Bounds on the magnetization curve of the spin-1/2 Heisenberg antiferromagnet on a modulated body-centred cubic lattice, J = (1/3, 1/4, 1, 1/4)

Spins 1/2 sit on an infinite body-centred cubic lattice with a periodic pattern of couplings. Its 3D cell has three sites (A1, A2, B), and A2(−1,1,0) is A2 shifted by (−1,1,0) cells. Each cell's twelve bonds form four symmetry classes:
class 1, J₁ = 1/3: A1–A2, A1–A2(−1,1,0) (making chains)
class 2, J₂ = 1/4: A1–B(−1,0,0), A1–B(0,1,0), A2–B(0,0,−1), A2–B(1,1,−1) (making one-dimensional strands)
class 3, J₃ = 1: A1–A2(−1,0,0), A1–A2(0,1,0) (making chains)
class 4, J₄ = 1/4: A1–B, A1–B(−1,1,0), A2–B(1,0,−1), A2–B(0,1,−1) (making one-dimensional strands)
H = Σ J Sᵢ·Sⱼ − h Σ Sᶻᵢ counts each bond once, with ħ = 1. Bound the ground-state energy per site e at every h ≥ 0, and the field h* at which all spins become polarized.

Decimal bounds and ranges are rounded outwards (lower ends down, upper ends up). Gaps and the trial energy's size come from the rounded bounds.

Let c₁, c₂, c₃, c₄ be the mean of ⟨S·S⟩ over each class, and m that of ⟨Sᶻ⟩, which by site letter is m = (2/3)m(A) + (1/3)m(B). Then e = (2/9)c₁ + (1/3)c₂ + (2/3)c₃ + (1/3)c₄ − hm. A piece with total spin T has Tᶻ ≤ T, so any rising line under its levels, plotted against T, is an operator inequality in Tᶻ. Averaged over the piece's symmetry copies, it holds for these means in any state. S₁, S₂, … are a piece's spins as listed, and a sum of spins shares its letter with its quantum number.

The bond A1–A2 has levels −3/4, 1/4 at T = 0, 1, so c₁ ≥ max[−3/4, 2m(A) − 3/4].
The bond A1–B(−1,0,0) likewise gives c₂ ≥ max[−3/4, m(A) + m(B) − 3/4].
The bond A1–A2(−1,0,0) likewise gives c₃ ≥ max[−3/4, 2m(A) − 3/4].
The bond A1–B likewise gives c₄ ≥ max[−3/4, m(A) + m(B) − 3/4].
(a) On the six-arm star {A1, A2, B, A2(−1,0,0), A2(0,1,0), A2(−1,1,0), B(−1,1,0)}, K = S₂+…+S₇ and T = S₁+K give S₁·K = (1/2)T(T+1) − (1/2)K(K+1) − 3/8. Its lowest level for each T is −1, −3/2, −2, 3/2 at T = 1/2, 3/2, 5/2, 7/2, and Tᶻ averages to 5m(A) + 2m(B). So
  2c₁ + 2c₃ + 2c₄ ≥ max[−2, (35/2)m(A) + 7m(B) − 43/4].
(b) On the four-arm star {A1, A2(−1,0,0), A2(0,1,0), B(−1,0,0), B(0,1,0)}, K = S₂+S₃+S₄+S₅ and T = S₁+K give S₁·K = (1/2)T(T+1) − (1/2)K(K+1) − 3/8. Its lowest level for each T is −1, −3/2, 1 at T = 1/2, 3/2, 5/2, and Tᶻ averages to 3m(A) + 2m(B). So
  2c₂ + 2c₃ ≥ max[−3/2, (15/2)m(A) + 5m(B) − 21/4].
(c) On the complete bipartite graph of 2 + 4 sites {A1, A2(−1,0,1), B, B(−1,0,0), B(0,1,0), B(−1,1,0)}, K = S₁+S₂, L = S₃+S₄+S₅+S₆ and T = K+L give K·L = (1/2)T(T+1) − (1/2)L(L+1) − (1/2)K(K+1). Its lowest level for each T is −2, −3, −1, 2 at T = 0, 1, 2, 3, and Tᶻ averages to 2m(A) + 4m(B). So
  4c₂ + 4c₄ ≥ max[−3, 4m(A) + 8m(B) − 5, 6m(A) + 12m(B) − 7].
(d) On the square {A1, A1(1,0,0), A2, A2(0,1,0)} (opposite corners first), K = S₁+S₂, L = S₃+S₄ and T = K+L give K·L = (1/2)T(T+1) − (1/2)L(L+1) − (1/2)K(K+1). Its lowest level for each T is −2, −1, 1 at T = 0, 1, 2, and Tᶻ averages to 4m(A). So
  2c₁ + 2c₃ ≥ max[−2, 4m(A) − 2, 8m(A) − 3].

Minimizing e under these, with c₁ ≤ 1/4, c₂ ≤ 1/4, c₃ ≤ 1/4, c₄ ≤ 1/4, |m(A)| ≤ 1/2 and |m(B)| ≤ 1/2, gives a broken line:
h | optimal c₁, c₂, c₃, c₄ | optimal m(A), m(B) | e ≥
0 to 1/3 | 1/4, 0, −3/4, −1/2 | 0, 1/4 | −11/18 − (1/12)h
1/3 to 8/9 | 0, 0, −3/4, −1/4 | 0, 1/2 | −7/12 − (1/6)h
8/9 to 8/3 | −1/4, −1/8, −5/8, −1/8 | 1/16, 15/32 | −5/9 − (19/96)h
8/3 to 3 | −1/4, −1/8, −1/4, −1/8 | 1/4, 3/8 | −11/36 − (7/24)h
3 to 41/12 | −1/4, 1/8, −1/4, 0 | 1/4, 1/2 | −13/72 − (1/3)h
above 41/12 | 1/4, 1/4, 1/4, 1/4 | 1/2, 1/2 | 7/18 − (1/2)h
As e is concave in h, and its slope is at least −1/2, only the corners need proof, each by a positive combination of the inequalities. For example:
  h = 0: e = (1/9)(−c₁) + (1/3)(c₁ + c₃ + c₄) + (1/3)(c₂ + c₃) ≥ −1/36 − 1/3 − 1/4 = −11/18
  h = 8/3: e = (4/9)(c₃ − 2m(A)) + (1/9)(c₂ + c₄ − m(A) − 2m(B)) + (1/9)(2c₂ + 2c₄ − 3m(A) − 6m(B)) + (2/9)(c₁ + c₃ − 2m(A)) ≥ −1/3 − 5/36 − 7/18 − 2/9 = −13/12
  h = 41/12: e = (5/36)(−m(B)) + (2/9)(c₁ − 2m(A)) + (2/3)(c₃ − 2m(A)) + (1/6)(2c₂ + 2c₄ − 3m(A) − 6m(B)) ≥ −5/72 − 1/6 − 1/2 − 7/12 = −95/72

Trial states give upper bounds. In the cone state the spins have azimuth 0° at A1, 180° at A2, 180° at B, advancing by 0°, 0° and 180° per cell along the axes, and one polar angle θ. So e ≤ −(7/18) sin²θ + (7/18) cos²θ − (1/2)h cos θ, which is least at cos θ = (9/28)h, up to 1.
State 1 has all spins up: c₁ = 1/4, c₂ = 1/4, c₃ = 1/4, c₄ = 1/4 and m = 1/2, so e ≤ 7/18 − (1/2)h.

The pieces are added one at a time below. Gaps are relative to 0.388, the size of the trial energy at h = 0. The last column is what the inequalities allow once e is at most the trial energy, before that is rounded.
h | e ≥ from bonds | with (a) | with (b) | with (c) | with (d) | e ≤ | gap | m over its saturated value
0 | −1.167 | −0.862 | −0.612 | −0.612 | −0.612 | −0.388 (cone) | 58% | ≤ 0.53
0.5 | −1.167 | −0.862 | −0.667 | −0.667 | −0.667 | −0.408 (cone) | 67% | ≤ 0.62
1 | −1.167 | −0.862 | −0.778 | −0.756 | −0.754 | −0.469 (cone) | 73% | ≤ 0.71
1.5 | −1.167 | −0.917 | −0.889 | −0.866 | −0.853 | −0.569 (cone) | 73% | ≤ 0.79
2 | −1.167 | −1.000 | −1.000 | −0.979 | −0.952 | −0.710 (cone) | 62% | 0.09 to 0.86
2.5 | −1.250 | −1.134 | −1.134 | −1.099 | −1.051 | −0.891 (cone) | 41% | 0.23 to 0.94
3 | −1.334 | −1.267 | −1.267 | −1.220 | −1.181 | −1.112 (cone) | 18% | 0.36 to 1.00

Above h = 41/12 the lower bound equals the polarized state's energy, so h* ≤ 41/12. The cone is lower than that state up to h = 28/9. Small tilts εu, with u = −5, 5, 2 on A1, A2, B and reversed with each step along the third axis, do better. As Σ(uᵢ − uⱼ)² is 200, 196, 200 and 196 by class, they change a cell's energy by ε²/2 times hΣSᵢuᵢ² − ΣJSᵢSⱼ(uᵢ − uⱼ)² = 27h − 547/6, which is negative for h < 547/162. So 3.376 ≤ h* ≤ 3.417.